Effective mass along ∇x from the ground state's density, in an orthorhombic lattice with space group Pbcm

In the infinite continuum, H = −∇² + (∇²√ρ)/√ρ has ground state √ρ, where

ρ = 1 + 0.25 C₁ + 0.5 C₂ + 0.35 C₃
C₁ = cos x
C₂ = sin x sin y
C₃ = sin 2y sin z

The coordinates are the phases of the reciprocal basis vectors, in which ∇² = ∂x² + 0.75∂y² + 1.25∂z². For small k along ∇x the lowest band is φ|k|². Bound φ = m/m*, which is also a mean-field condensate's superfluid fraction at this density.

Bounds are rounded outwards (lower ones down, upper ones up). Percentages come from the printed numbers.

For periodic u, the state √ρ exp(iκ(x + u)) has energy κ²J, where J = ⟨ρ|∇(x + u)|²⟩ is a mean over the cell. The best u is exact to order κ², so φ = min J. Subdividing the cell proves 0.19 ≤ ρ ≤ 1.81, so φ ≥ 0.19. By Cauchy–Schwarz, any conserved current also gives a lower bound. A uniform one gives φ ≥ 1/⟨1/ρ⟩ ≥ 0.84, and straight streamlines (Leggett) the mean of each line's harmonic mean, φ ≥ 0.89. At fixed x, ρ averages to 1 + 0.25 cos x, so the best u(x) gives the harmonic mean of that, φ ≤ 0.969.

Any u has a residual r = ∇·ρ∇(x + u), and correcting it would lower J by exactly ⟨r (−∇·ρ∇)⁻¹ r⟩. Replacing ρ there by its extremes puts the minimum between J − R/0.19 and J − R/1.81, where R = ⟨r (−∇²)⁻¹ r⟩. These nine waves are needed, with −∇²f = tf:

wave | t | mean square
f₁ = sin x | 1 | 1/2
f₂ = cos x sin y | 1.75 | 1/4
f₃ = sin y | 0.75 | 1/2
f₄ = cos x cos y sin z | 3 | 1/8
f₅ = sin 2x | 4 | 1/2
f₆ = cos 2x sin y | 4.75 | 1/4
f₇ = sin x sin 2y sin z | 5.25 | 1/8
f₈ = sin 2x cos 2y | 7 | 1/4
f₉ = cos x cos 3y sin z | 9 | 1/8

∇x·∇C₁ = −f₁, ∇x·∇C₂ = f₂ and ∇x·∇C₃ = 0. So u = 0 has r = −0.25 f₁ + 0.5 f₂ and R = 0.25²×(1/2)/1 + 0.5²×(1/4)/1.75 ≈ 0.066964, giving 0.647 ≤ φ ≤ 0.964, which gains nothing from below. Next vary u in f₁ and f₂.

−∇·(C₁∇f₁) = f₅
−∇·(C₂∇f₁) = −f₆
−∇·(C₃∇f₁) = f₇
−∇·(C₁∇f₂) = (3/8) f₃ + (11/8) f₆
−∇·(C₂∇f₂) = (1/2) f₅ − (7/8) f₈
−∇·(C₃∇f₂) = (1/8) f₄ − (13/8) f₉

With coefficients c₁ and c₂, J = 1 + 0.25 c₁ − 0.25 c₂ + 0.5 c₁² + 0.4375 c₂². Near its minimum, u = −0.25 f₁ + 0.29 f₂ has J ≈ 0.9330 and
r = −0.0075 f₂ − 0.0271875 f₃ − 0.0126875 f₄ − 0.01 f₅ − 0.2246875 f₆ + 0.0875 f₇ + 0.126875 f₈ + 0.1649375 f₉.
Then R ≈ 0.00431 (its largest parts being 62% from f₆, 13% from f₈ and 11% from f₃), so 0.910 ≤ φ ≤ 0.931. The best u has the symmetry of ∇x·∇ρ, and all such waves up to a cutoff give:

symmetrized waves in u | J ≤ | φ ≥ | φ ≤ | width/(1 − φ) | time
3 with t ≤ 1.75 | 0.933 | 0.912 | 0.931 | 26% | 0.7 ms
7 with t ≤ 4 | 0.933 | 0.912 | 0.931 | 26% | 0.7 ms
16 with t ≤ 7.75 | 0.9289 | 0.9252 | 0.9285 | 4.6% | 6 ms
36 with t ≤ 14 | 0.92809 | 0.92760 | 0.92804 | 0.61% | 12 ms
80 with t ≤ 24.25 | 0.927984 | 0.927903 | 0.927976 | 0.10% | 2 ms
177 with t ≤ 43 | 0.9279627 | 0.9279562 | 0.9279620 | 0.0081% | 6 ms
390 with t ≤ 75.25 | 0.92796090 | 0.92796044 | 0.92796086 | 0.00058% | 22 ms

So 1.07763165 ≤ m*/m ≤ 1.07763215. Second order in ρ − 1 gives 1 − 0.066964, which is provably too high, by about 7.0% of 1 − φ. Along ∇y, φ lies in [0.9463, 0.9464], so that direction is lighter. Along ∇z, φ lies in [0.9900, 0.9901], so that direction is lighter.

Changing the modulation gives:

ρ | second order | certified φ
1 + 0.125 C₁ + 0.25 C₂ + 0.175 C₃ | 0.9833 | [0.9829, 0.9830]
1 + 0.5 C₂ + 0.35 C₃ | 0.9643 | [0.9624, 0.9625]
1 + 0.25 C₁ + 0.35 C₃ | 0.9688 | [0.9680, 0.9681]
1 + 0.25 C₁ + 0.5 C₂ | 0.9330 | [0.9289, 0.9290]